Which excitation classes a density-matrix bound needs: H₂CN⁻ with C–N at 1.5 Å, (8e, 8o)

The model geometry is planar C2v, with these bond lengths in Å: C–N 1.23; each C–H 1.18. Angle: H1–C–H2 105°. From there C–N is set to 1.5 Å, the pieces moving rigidly. H is the Coulomb Hamiltonian of 8 electrons in the 8 natural orbitals of a ¹A₁ CASSCF/cc-pVDZ solution, with 4 inner orbitals (3 a₁, 1 b₂) kept full. This finite model is defined by its integrals in double precision, and its lower bounds say nothing about the continuum.

Orbitals (C2v labels; main atomic weights):
1 (a₁): σ(C–H); C 2s 44%, H 1s 42%
2 (b₂): σ(C–H); H 1s 54%, C 2p 45%
3 (a₁): σ(C–N); N 2p 51%, C 2p 35%
4 (b₁): π(C–N); C 2p 58%, N 2p 41%
5 (b₁): π*(C–N); N 2p 57%, C 2p 42%
6 (a₁): σ*(C–N); C 2s 37%, N 2p 35%
7 (a₁): σ*(C–N, C–H); C 2p 40%, H 1s 40%
8 (b₂): σ*(C–H); C 2p 45%, H 1s 41%, non-valence 10%

The determinant Φ with occupations |22220000⟩ lies at −93.3002 hartree. E is H's lowest singlet eigenvalue, in millihartree (mEh) from there, and −E will be called the correlation energy. If operators are sorted by whether each index is filled or empty in Φ, which classes tighten the lower bound?

Energy bounds are rounded outwards (lower ones down, upper ones up). The gaps and percentages that follow come from the printed numbers.

⟨H⟩ is linear in the one- and two-electron density matrices (the moments), so its minimum under conditions that every state obeys is a lower bound, here certified in interval arithmetic. The minimizing moments are called the optimum. With annihilators a, occupations n = a†a and their total N, ⟨B†B⟩ ≥ 0 for any linear combination B of monomials aa (D), a†a† (Q) or a†a (G). For aaa (T1) or a†aa (T2), the three-electron terms cancel in ⟨B†B + BB†⟩ ≥ 0. The moments are spin-invariant, and obey the sum rules ⟨X(N − 8)⟩ = ⟨XS_z⟩ = 0 for X = 1 or a†a.

Full CI (492 ¹A₁ functions) gives a state Ψ with the leading weights |22220000⟩ 0.895, |22202000⟩ 0.047, |22111100⟩ 0.015, |22020200⟩ 0.0053, |11220011⟩ 0.0043, |20220002⟩ 0.0042 and occupations 1.976, 1.971, 1.959, 1.875, 0.125, 0.044, 0.026, 0.024. Ψ proves E ≤ −135.250 and is numerically exact, so a lower bound's gap to that is its own slack. DQG gives E ≥ −154.55 in 0.3 s, a gap of 19.30 mEh, or 14% of the correlation energy.

Write o for an annihilator on the filled orbitals 1, 2, 3 and 4, and v for one on the empty 5, 6, 7 and 8. The column Φ has ⟨B†B⟩, or ⟨B†B + BB†⟩, in Φ for a monomial B on distinct spin orbitals. Moments are uncertified. Barring one class of monomials from the B of DQG gives:
class | monomials | Φ | E ≥ without it | factor on the gap
oo (D) | C(8,2) = 28 | 1 | −158.2 | ×1.19
ov (D) | 8×8 = 64 | 0 | −156.1 | ×1.08
vv (D) | C(8,2) = 28 | 0 | −158.4 | ×1.20
o†o† (Q) | C(8,2) = 28 | 0 | −158.9 | ×1.23
o†v† (Q) | 8×8 = 64 | 0 | −155.9 | ×1.07
v†v† (Q) | C(8,2) = 28 | 1 | −158.9 | ×1.23
o†o (G) | 8×8 = 64 | 0 | −220.1 | ×4.40
o†v (G) | 8×8 = 64 | 0 | −667 | ×27.6
v†o (G) | 8×8 = 64 | 1 | −665 | ×27.4
v†v (G) | 8×8 = 64 | 0 | −246.5 | ×5.76

Without vv, the optimum violates D, for example on orbitals 4 [π(C–N)], 5 [π*(C–N)] and 7 [σ*(C–N, C–H)]. Take B₁ = a₄↓a₄↑, B₂ = a₅↓a₅↑ and B₃ = a₇↓a₇↑.
rounded mean of | Ψ | optimum
B₁†B₁ = n₄↑n₄↓ | 0.926 | 0.921
B₂†B₂ = n₅↑n₅↓ | 0.051 | 0.060
B₃†B₃ = n₇↑n₇↓ | 0.005 | 0.007
B₁†B₂ = a†₄↑a†₄↓a₅↓a₅↑ | −0.215 | −0.225
B₁†B₃ = a†₄↑a†₄↓a₇↓a₇↑ | −0.004 | −0.028
B₂†B₃ = a†₅↑a†₅↓a₇↓a₇↑ | 0.002 | −0.010
For B = B₁ + 3B₂ + 3B₃, the last column gives ⟨B†B⟩ = 0.921 + 9×0.060 + 9×0.007 − 6×0.225 − 6×0.028 − 18×0.010 = −0.174, against 0.152 in Ψ.

Without o†o†, the optimum violates Q, for example on orbitals 2 [σ(C–H)], 4 [π(C–N)] and 5 [π*(C–N)]. Take B₁ = a†₅↑a†₅↓, B₂ = a†₄↑a†₄↓ and B₃ = a†₂↑a†₂↓.
rounded mean of | Ψ | optimum
B₁†B₁ = (1−n₅↑)(1−n₅↓) = 1 − n₅↑ − n₅↓ + n₅↑n₅↓ | 0.926 | 0.924
B₂†B₂ = (1−n₄↑)(1−n₄↓) = 1 − n₄↑ − n₄↓ + n₄↑n₄↓ | 0.051 | 0.062
B₃†B₃ = (1−n₂↑)(1−n₂↓) = 1 − n₂↑ − n₂↓ + n₂↑n₂↓ | 0.008 | 0.010
B₁†B₂ = a₅↓a₅↑a†₄↑a†₄↓ = a†₄↑a†₄↓a₅↓a₅↑ | −0.215 | −0.229
B₁†B₃ = a₅↓a₅↑a†₂↑a†₂↓ = a†₂↑a†₂↓a₅↓a₅↑ | −0.002 | −0.022
B₂†B₃ = a₄↓a₄↑a†₂↑a†₂↓ = a†₂↑a†₂↓a₄↓a₄↑ | 0.001 | −0.022
For B = B₁ + 3B₂ + 3B₃, the last column gives ⟨B†B⟩ = 0.924 + 9×0.062 + 9×0.010 − 6×0.229 − 6×0.022 − 18×0.022 = −0.330, against 0.173 in Ψ.

Without o†v, the optimum violates G, for example on orbitals 2 [σ(C–H)], 4 [π(C–N)], 5 [π*(C–N)] and 8 [σ*(C–H)]. Take B₁ = a†₅↑a₄↑, B₂ = a†₄↓a₅↓ and B₃ = a†₂↑a₈↑.
rounded mean of | Ψ | optimum
B₁†B₁ = n₄↑(1−n₅↑) = n₄↑ − n₄↑n₅↑ | 0.935 | 0.889
B₂†B₂ = (1−n₄↓)n₅↓ = n₅↓ − n₄↓n₅↓ | 0.060 | 0.111
B₃†B₃ = (1−n₂↑)n₈↑ = n₈↑ − n₂↑n₈↑ | 0.009 | 0.099
B₁†B₂ = a†₄↑a₅↑a†₄↓a₅↓ = a†₄↑a†₄↓a₅↓a₅↑ | −0.215 | −0.311
B₁†B₃ = a†₄↑a₅↑a†₂↑a₈↑ = −a†₂↑a†₄↑a₈↑a₅↑ | −0.005 | −0.292
B₂†B₃ = a†₅↓a₄↓a†₂↑a₈↑ = −a†₂↑a†₅↓a₈↑a₄↓ | 0.003 | −0.005
For B = B₁ + 2B₂ + 2B₃, the last column gives ⟨B†B⟩ = 0.889 + 4×0.111 + 4×0.099 − 4×0.311 − 4×0.292 − 8×0.005 = −0.723, against 0.355 in Ψ.

Now add one three-index class to DQG. An eigenvalue is the least value of a condition's mean square over B with coefficients of norm 1, here at the DQG optimum (– if above −10⁻⁵).
class | monomials | Φ | eigenvalue | E ≥ | gap closed
ooo (T1) | C(8,3) = 56 | 1 | – | −154.55 | 0%
oov (T1) | C(8,2)×8 = 224 | 0 | −0.0072 | −149.06 | 28%
ovv (T1) | 8×C(8,2) = 224 | 0 | −0.0073 | −149.25 | 27%
vvv (T1) | C(8,3) = 56 | 1 | – | −154.55 | 0%
o†oo (T2) | 8×C(8,2) = 224 | 0 | −0.0032 | −154.24 | 1.6%
o†ov (T2) | 8×8×8 = 512 | 0 | −0.0072 | −148.50 | 31%
o†vv (T2) | 8×C(8,2) = 224 | 1 | – | −154.55 | 0%
v†oo (T2) | 8×C(8,2) = 224 | 1 | – | −154.55 | 0%
v†ov (T2) | 8×8×8 = 512 | 0 | −0.0073 | −149.50 | 26%
v†vv (T2) | 8×C(8,2) = 224 | 0 | −0.0018 | −154.45 | 0.5%

Within o†ov, the DQG optimum violates T2, for example on orbitals 1 [σ(C–H)], 4 [π(C–N)] and 7 [σ*(C–N, C–H)]. Take B₁ = a†₁↓a₇↑a₄↑ and B₂ = a†₄↓a₇↑a₁↑ (braces are anticommutators).
rounded mean of | Ψ | DQG
{B₁†, B₁} = (1−n₁↓)n₄↑n₇↑ + n₁↓(1−n₄↑)(1−n₇↑) = n₁↓ − n₁↓n₄↑ − n₁↓n₇↑ + n₄↑n₇↑ | 0.0625 | 0.0670
{B₂†, B₂} = n₁↑(1−n₄↓)n₇↑ + (1−n₁↑)n₄↓(1−n₇↑) | 0.0059 | 0.0009
{B₁†, B₂} = −[n₇↑ + (1−n₇↑)]a†₄↑a†₄↓a₁↓a₁↑ = −a†₄↑a†₄↓a₁↓a₁↑ | −0.0044 | −0.0127
In the last column the cross term's size exceeds the Cauchy–Schwarz limit √(0.0670×0.0009) = 0.0078. For B = B₁ + 4B₂, ⟨B†B + BB†⟩ = 0.0670 + 16×0.0009 − 8×0.0127 = −0.0202, against 0.1217 in Ψ. Alone, this 2×2 block gives E ≥ −154.53, closing 0.1% of the gap.

Two classes in the same B also bring their cross terms. The best six of the 21 pairs within T1 or T2:
pair | their separate shares | E ≥ | gap closed
oov with vvv | 28% and 0% | −145.15 | 49%
ovv with ooo | 27% and 0% | −145.45 | 47%
o†vv with v†ov | 0% and 26% | −145.59 | 46%
o†ov with v†vv | 31% and 0.5% | −145.63 | 46%
o†oo with v†ov | 1.6% and 26% | −145.73 | 46%
o†ov with v†ov | 31% and 26% | −145.80 | 45%

Across oov and vvv, the DQG optimum violates T1, for example on orbitals 4 [π(C–N)], 5 [π*(C–N)] and 6 [σ*(C–N)]. Take B₁ = a₆↓a₆↑a₅↑ and B₂ = a₅↑a₄↓a₄↑.
rounded mean of | Ψ | DQG
{B₁†, B₁} = n₅↑n₆↑n₆↓ + (1−n₅↑)(1−n₆↑)(1−n₆↓) = 1 − n₅↑ − n₆↑ − n₆↓ + n₅↑n₆↑ + n₅↑n₆↓ + n₆↑n₆↓ | 0.9145 | 0.9161
{B₂†, B₂} = n₄↑n₄↓n₅↑ + (1−n₄↑)(1−n₄↓)(1−n₅↑) | 0.0012 | −0.0001
{B₁†, B₂} = [n₅↑ + (1−n₅↑)]a†₆↑a†₆↓a₄↓a₄↑ = a†₆↑a†₆↓a₄↓a₄↑ | −0.0242 | −0.0433
The last column's −0.0001 for B₂ is already impossible, and the cross term makes it worse. For B = B₁ + 13B₂, ⟨B†B + BB†⟩ = 0.9161 − 169×0.0001 − 26×0.0433 = −0.2266, against 0.4881 in Ψ. Alone, this 2×2 block gives E ≥ −154.48, closing 0.4% of the gap.

Across ovv and ooo, the DQG optimum violates T1, for example on orbitals 1 [σ(C–H)], 3 [σ(C–N)], 6 [σ*(C–N)] and 7 [σ*(C–N, C–H)]. Take B₁ = a₃↑a₁↓a₁↑, B₂ = a₇↓a₇↑a₃↑ and B₃ = a₇↓a₆↑a₃↑.
rounded mean of | Ψ | DQG
{B₁†, B₁} = n₁↑n₁↓n₃↑ + (1−n₁↑)(1−n₁↓)(1−n₃↑) = 1 − n₁↑ − n₁↓ − n₃↑ + n₁↑n₁↓ + n₁↑n₃↑ + n₁↓n₃↑ | 0.9620 | 0.9735
{B₂†, B₂} = n₃↑n₇↑n₇↓ + (1−n₃↑)(1−n₇↑)(1−n₇↓) | 0.0181 | 0.0166
{B₃†, B₃} = n₃↑n₆↑n₇↓ + (1−n₃↑)(1−n₆↑)(1−n₇↓) | 0.0055 | 0.0024
{B₁†, B₂} = [n₃↑ + (1−n₃↑)]a†₁↑a†₁↓a₇↓a₇↑ = a†₁↑a†₁↓a₇↓a₇↑ | −0.0436 | −0.0836
{B₁†, B₃} = [n₃↑ + (1−n₃↑)]a†₁↑a†₁↓a₇↓a₆↑ = a†₁↑a†₁↓a₇↓a₆↑ | −0.0209 | 0.0039
{B₂†, B₃} = [n₃↑n₇↓ − (1−n₃↑)(1−n₇↓)]a†₇↑a₆↑ = −(1 − n₃↑ − n₇↓)a†₇↑a₆↑ | 0.0074 | 0.0071
For B = B₁ + 7B₂ − 11B₃, the last column gives ⟨B†B + BB†⟩ = 0.9735 + 49×0.0166 + 121×0.0024 − 14×0.0836 − 22×0.0039 − 154×0.0071 = −0.2723, against 1.2242 in Ψ. Alone, this 3×3 block gives E ≥ −154.45, closing 0.5% of the gap.

From the best pair, classes are added according to the eigenvalue that they expose at the last optimum.
added | eigenvalue | spin-adapted operators | E ≥ | gap over −E | DQG gap closed | seconds
oov, vvv | −0.010 | 112 | −145.15 | 7.3% | 49% | 0.5
ovv | −0.0065 | 200 | −142.23 | 5.2% | 64% | 0.7
ooo | −0.0019 | 224 | −141.09 | 4.3% | 70% | 0.6
o†ov | −0.0013 | 416 | −140.85 | 4.1% | 71% | 0.8
v†oo | −0.0012 | 504 | −140.49 | 3.9% | 73% | 0.8
v†vv | −0.0014 | 592 | −139.15 | 2.9% | 80% | 1.1
v†ov | −0.00090 | 784 | −137.94 | 2.0% | 86% | 2.3
o†oo | −0.00060 | 872 | −136.865 | 1.2% | 92% | 3.0
o†vv | −0.00020 | 960 | −136.043 | 0.59% | 96% | 2.6

With 12% of the operators, oov and vvv bring 51% of what all of T1 and T2 bring.